Testing the textbook uncertainty estimate for a three-term power-law potential in two dimensions

(a) A particle in two dimensions has H = −∇² + V with V = 2r³ − 9r² − 10/r (ħ²/2m = 1). E₀ is its lowest energy. The kinetic energy here is at least 1/⟨r²⟩. Let C be the minimum over s > 0 of F = 1/s² + V(s). Prove or refute the claim E₀ ≥ C.
(b) As in (a), with V = 2r³ − 9r² − 16/r.

Bounds, including those on C, are rounded outwards (lower ones down, upper ones up). Gaps and percentages come from the rounded numbers as printed.

(a) The ground state has no node, so work among radial states. Here ∇²ψ = ψ″ + ψ′/r, with weight r.

Jensen's inequality would settle it if V were convex in r², but −10/r is concave in it. Here F = 2s³ − 9s² − 10/s + 1/s², and
  s²(F + 61/2) = 2s⁵ − 9s⁴ + 61s²/2 − 10s + 1 = (s − 1/6)²[2s(s − 3)² + (11/3)(s − 125/44)² + 923/4752] + 5s/648 + 671/3888 ≥ 0
while F(3) = 54 − 81 − 10/3 + 1/9 = −272/9 < −30.2222. So C is at most that, and at least −61/2 = −30.5.

The state ψ = e^(−ar) has ⟨rⁿ⁺¹⟩/⟨rⁿ⟩ = (n + 2)/(2a), and kinetic energy a². So ⟨H⟩ = a² + 6/a³ − 27/(2a²) − 20a, which has a minimum near a = 9.99, and a = 10 gives E₀ ≤ 100 + 3/500 − 27/200 − 200 = −100.129. That is less than C, so the claim is false.

A valid lower bound. For real W(r), integrating ‖ψ′ + Wψ‖² by parts gives H = A†A + U, with A = d/dr + W and U = V + div W − W², where div W = W′ + W/r (it is enough to treat ψ that vanish near r = 0). As A†A ≥ 0, E₀ ≥ inf U, and a number lies under U if the difference can be written with no negative term. With W = br + a, U = 2r³ − (b² + 9)r² − 2abr + 2b − a² + (a − 10)/r, and inf U is largest near a = 10.0 and b = −0.564. For W = 301/30 − 3r/5,
  div W = 301/(30r) − 6/5 and W² = 9r²/25 − 301r/25 + 90601/900
  U = 2r³ − 234r²/25 + 301r/25 − 91681/900 + 1/(30r)
  r(U + 1007/10) = 2r⁴ − 234r³/25 + 301r²/25 − 1051r/900 + 1/30 = 2(r² − 117r/50 + 1/8)² + 368r²/625 + r/450 + 1/480 ≥ 0
so E₀ ≥ −1007/10 = −100.7.

So −100.7000 ≤ E₀ ≤ −100.1290, a gap of 0.57% of the kinetic energy (99.7). Numerically (uncertified) E₀ ≈ −100.12934. On the same scale the lower bound misses it by 0.57%, and the upper by 0.00034%. C ≈ −30.25371 lies above the numerical E₀ by 70% of that scale.

(b) Jensen's inequality would settle it if V were convex in r², but −16/r is concave in it. Here F = 2s³ − 9s² − 16/s + 1/s², and
  s²(F + 129/2) = 2s⁵ − 9s⁴ + 129s²/2 − 16s + 1 = (s − 1/8)²[(s − 4)²(2s + 7/2) + 4(s − 4/3)² + 433s/96 + 8/9] + 3s²/32 + 69s/2048 ≥ 0
while F(1/8) = 1/256 − 9/64 − 128 + 64 = −16419/256 < −64.1. So C is at most that, and at least −129/2 = −64.5.

The state ψ = e^(−ar) has ⟨rⁿ⁺¹⟩/⟨rⁿ⟩ = (n + 2)/(2a), and kinetic energy a². So ⟨H⟩ = a² + 6/a³ − 27/(2a²) − 32a, which has a minimum near a = 16.0, and a = 16 gives E₀ ≤ 256 + 3/2048 − 27/512 − 512 < −256.0. That is less than C, so the claim is false.

A valid lower bound. With W = a, U = 2r³ − 9r² − a² + (a − 16)/r, and inf U is largest near a = 16.0. For W = 16,
  div W = 16/r and W² = 256
  U = 2r³ − 9r² − 256
  U + 283 = 2r³ − 9r² + 27 = (r − 3)²(2r + 3) ≥ 0
so E₀ ≥ −283.

So −283.0 ≤ E₀ ≤ −256.0, a gap of 11% of the kinetic energy (256). Numerically (uncertified) E₀ ≈ −256.05. On the same scale the lower bound misses it by 11%, and the upper by 0.020%. C ≈ −64.14 lies above the numerical E₀ by 75% of that scale.